7 repelling beads joined by 9 springs

Classical beads a to g move in three dimensions. Each of the springs ab, ac, bc, cd, ce, cf, cg, de, fg has the energy r²/2, and each of the 21 pairs of beads adds 1/r, r being their distance. Springs can cross. Enclose the lowest energy E₀.

Bounds are rounded outwards (lower ones down, upper ones up), the best c down, and energies in other dimensions up. Unless stated otherwise, gaps come from the printed bounds.

For any w > 0, 1/r ≥ m(w) − wr²/2 with m = (3/2)w^(1/3), and equality at w = 1/r³. Giving each pair a weight w leaves Σ m(w) plus a quadratic form in the positions, with the matrix Ω = L − L(w), where L is the springs' graph Laplacian and L(w) that of the weights. So Ω ⪰ 0 proves E₀ ≥ Σ m(w).

Equal weights. The degrees are 2, 2, 6, 2, 2, 2, 2, and det(λ − L) = λ(λ − 1)²(λ − 3)³(λ − 7). Its lowest nonzero root, 1, must cover the eigenvalue 7w of L(w), so w = 0.1428 (rounded down) and E₀ ≥ 16.46.

Paths. There are 9, 12 pairs at graph distances D = 1, 2. Try w = c/D³. By Cauchy–Schwarz a pair's r² is at most D times the sum of r² along a shortest path, so it loads each spring there by c/D², shared equally among such paths. The loads, divided by c, are
ac bc cd ce cf cg: 1 + 4/4 = 2
ab de fg: 1
Loads up to 1 keep Ω ⪰ 0, so c ≈ 0.5000. The unrounded c gives m ≈ 1.1906, 0.5953 and E₀ ≥ 17.85. Testing Ω directly allows c = 0.5714, for 18.67.

Free weights. E is convex in the Gram matrix of the beads, so its minimum in 6 dimensions is easy to find, and its unrounded distances give the best w, here rounded down.
pairs | D | r | w | m | r in 3D
ab de fg | 1 | 0.971 | 1.09 | 1.54371 | 0.96
ac bc cd ce cf cg | 1 | 1.308 | 0.446 | 1.14605 | 1.31
ad ae af ag bd be bf bg df dg ef eg | 2 | 2.213 | 0.0922 | 0.67764 | 2.11–2.32
Ω has the diagonal 0.095, 0.095, 3.324, 0.095, 0.095, 0.095, 0.095, and exact elimination finds only the positive pivots 0.1, 0.01, 0.01, 0.003, 0.0007, 0.003. So E₀ ≥ 19.639. Weights of 14 digits (<0.01 s) give 19.646, and with the best of 150 descents in 3D,
19.646 ≤ E₀ ≤ 19.665.

Relative to the upper bound, the gap is 16% with equal weights, 9.2% with paths, 5.1% with the best c and 0.097% with free weights. The relaxed optimum spans 5 dimensions (numerically), with Σx² = 4.43, 4.43, 0.471, 0.471, 0.471 along its principal axes. The trial has Σx² = 4.47, 4.47, 1.39. Of the gap, from unrounded values, under 0.1% is the quadratic form Ω, and the tangents lose over 99.9%, led by the rows of ad (98.1%) and ab (1.6%). The best energies found in 1D (24.081) and in 2D (19.861) obey the same bound.